A sum of squares for an Ising model with transverse fields on some sites on an open chain of four sites

Each site has a spin ½ with Pauli matrices X, Y, Z, and a string is a product of these. Enclose the lowest eigenvalue E₀ of
  (a) H = Z₁Z₂ + Z₂Z₃ + Z₃Z₄ − 4X₁ − X₂ − 3X₃
  (b) H = 2Z₁Z₂ + 3Z₂Z₃ + 2Z₃Z₄ − 4X₁ − 4X₃ − 4X₄
  (c) H = 2Z₁Z₂ + 2Z₂Z₃ + 2Z₃Z₄ − X₃ − X₄

Bounds are rounded outwards (lower ones down, upper ones up). Unless stated otherwise, percentages come from the rounded numbers as printed.

(a) Giving each term its own lowest eigenvalue, E₀ ≥ −11. The aim is to write the energy as a constant plus squares A†A, whose means cannot be negative. In A†A, two strings with real coefficients leave a cross term only if they commute, and a relative factor i reverses that. Take
  A₁ = 3 + 10Z₃Z₄ − 9iY₃Z₄ + 3Z₂Z₄
    A₁†A₁ = 199 + 60Z₃Z₄ + 18Z₂Z₄ − 180X₃ + 60Z₂Z₃
  A₂ = 3 − 3X₂ − Z₂Z₄
    A₂² = 19 − 18X₂ − 6Z₂Z₄
  A₃ = 4 + Z₁Z₂ − 4X₁
    A₃² = 33 + 8Z₁Z₂ − 32X₁
Let W = 2A₁†A₁ + 6A₂² + 15A₃², and compare it with the energy term by term:
operator | coefficient in W | in 120H
Z₁Z₂ | 15·8 = 120 | 120
Z₂Z₃ | 2·60 = 120 | 120
Z₃Z₄ | 2·60 = 120 | 120
X₁ | 15·(−32) = −480 | −480
X₂ | 6·(−18) = −108 | −120
X₃ | 2·(−180) = −360 | −360
Z₂Z₄ | 2·18 + 6·(−6) = 0 | 0
1 | 2·199 + 6·19 + 15·33 = 1007 | 0
So 120H = W − 1007 − 12X₂. As ⟨W⟩ ≥ 0 and no string's mean exceeds 1 in size, E₀ ≥ (−1007 − 12)/120 = −1019/120 ≥ −8.4917.

For an upper bound, take these blocks side by side (unnormalized, with Z = 1 on ↑):
  4|↑↑↑⟩ + 3|↑↑↓⟩ + 7|↑↓↑⟩ + 4|↑↓↓⟩ + 4|↓↑↑⟩ + 4|↓↑↓⟩ + 6|↓↓↑⟩ + 3|↓↓↓⟩ on sites 1, 2 and 3, with ⟨X₁⟩ = 164/167, ⟨X₂⟩ = 152/167, ⟨X₃⟩ = 148/167, ⟨Z₃⟩ = 67/167, ⟨Z₁Z₂⟩ = −27/167, ⟨Z₂Z₃⟩ = −53/167
  |↓⟩ on site 4, with ⟨Z₄⟩ = −1
A term's mean is the product of its parts' means in the blocks. This gives ⟨H⟩ = −27/167 − 53/167 + (67/167)·(−1) − 4·(164/167) − 152/167 − 3·(148/167) = −1399/167 ≤ −8.3772.

Hence −8.4917 ≤ E₀ ≤ −8.3772, a gap of 1.4% of the trial energy's depth below the spectrum's mean (at 0). Numerically (uncertified) E₀ ≈ −8.4176, so the lower bound has 65% of the slack. Of the unrounded lower bound's slack in the ground state, in shares rounded to add up, the squares in turn hold 28%, 52%, 8%, and the leftover terms 12%.

(b) Term by term, E₀ ≥ −19. Take
  A₁ = 2 + 6Z₃Z₄ − iZ₂Y₃ − 6iZ₃Y₄
    A₁†A₁ = 77 + 24Z₃Z₄ − 12Z₂X₃Z₄ − 72X₄
  A₂ = 5 + 3Z₂Z₃ − 4X₃ + iY₃Z₄
    A₂†A₂ = 51 + 30Z₂Z₃ − 40X₃ + 6Z₂X₃Z₄ + 8Z₃Z₄
  A₃ = 2Z₁ + Z₂ − 2iY₁
    A₃†A₃ = 9 + 4Z₁Z₂ − 8X₁
Let W = A₁†A₁ + 2A₂†A₂ + 10A₃†A₃:
operator | in W | in 20H
Z₁Z₂ | 10·4 = 40 | 40
Z₂Z₃ | 2·30 = 60 | 60
Z₃Z₄ | 24 + 2·8 = 40 | 40
X₁ | 10·(−8) = −80 | −80
X₃ | 2·(−40) = −80 | −80
X₄ | −72 | −80
Z₂X₃Z₄ | −12 + 2·6 = 0 | 0
1 | 77 + 2·51 + 10·9 = 269 | 0
So 20H = W − 269 − 8X₄. Thus E₀ ≥ (−269 − 8)/20 = −13.85.

For an upper bound, take these blocks side by side:
  3|↑⟩ + 2|↓⟩ on site 1, with ⟨X₁⟩ = 12/13, ⟨Z₁⟩ = 5/13
  5|↓↑↑⟩ + 7|↓↑↓⟩ + 3|↓↓↑⟩ + 3|↓↓↓⟩ on sites 2, 3 and 4, with ⟨Z₂⟩ = −1, ⟨X₃⟩ = 18/23, ⟨X₄⟩ = 22/23, ⟨Z₂Z₃⟩ = −14/23, ⟨Z₃Z₄⟩ = −6/23
This gives ⟨H⟩ = 2·(5/13)·(−1) + 3·(−14/23) + 2·(−6/23) − 4·(12/13) − 4·(18/23) − 4·(22/23) = −4116/299 ≤ −13.7658.

Hence −13.85 ≤ E₀ ≤ −13.7658, a gap of 0.61% of the trial energy's depth below the spectrum's mean (at 0). Numerically E₀ ≈ −13.7867, so the lower bound has 75% of the slack. The squares hold 16%, 4%, 44%, and the leftover terms 36%.

(c) Term by term, E₀ ≥ −8. Take
  A₁ = 1 − 6X₃ + 6iZ₂Y₃ + iZ₃Y₄
    A₁†A₁ = 74 − 12X₃ + 72Z₂Z₃ − 12Y₃Y₄
  A₂ = 6Z₃ + 6Z₄ − 2iY₃ − 3iY₄
    A₂†A₂ = 85 + 72Z₃Z₄ − 24X₃ − 36X₄ + 12Y₃Y₄
Let W = A₁†A₁ + A₂†A₂:
operator | in W | in 36H
Z₁Z₂ | 0 | 72
Z₂Z₃ | 72 | 72
Z₃Z₄ | 72 | 72
X₃ | −12 − 24 = −36 | −36
X₄ | −36 | −36
Y₃Y₄ | −12 + 12 = 0 | 0
1 | 74 + 85 = 159 | 0
So 36H = W − 159 + 72Z₁Z₂. Thus E₀ ≥ (−159 − 72)/36 = −77/12 ≥ −6.4167.

For an upper bound, take these blocks side by side:
  7|↑↓↑⟩ + |↑↓↓⟩ on sites 1, 2 and 3, with ⟨X₃⟩ = 7/25, ⟨Z₃⟩ = 24/25, ⟨Z₁Z₂⟩ = −1, ⟨Z₂Z₃⟩ = −24/25
  |↑⟩ + 4|↓⟩ on site 4, with ⟨X₄⟩ = 8/17, ⟨Z₄⟩ = −15/17
This gives ⟨H⟩ = 2·(−1) + 2·(−24/25) + 2·(24/25)·(−15/17) − 7/25 − 8/17 = −541/85 ≤ −6.3647.

Hence −6.4167 ≤ E₀ ≤ −6.3647, a gap of 0.82% of the trial energy's depth below the spectrum's mean (at 0). Numerically E₀ ≈ −6.3778, so the lower bound has 75% of the slack. The squares hold 49%, 51%, and the leftover terms 0%.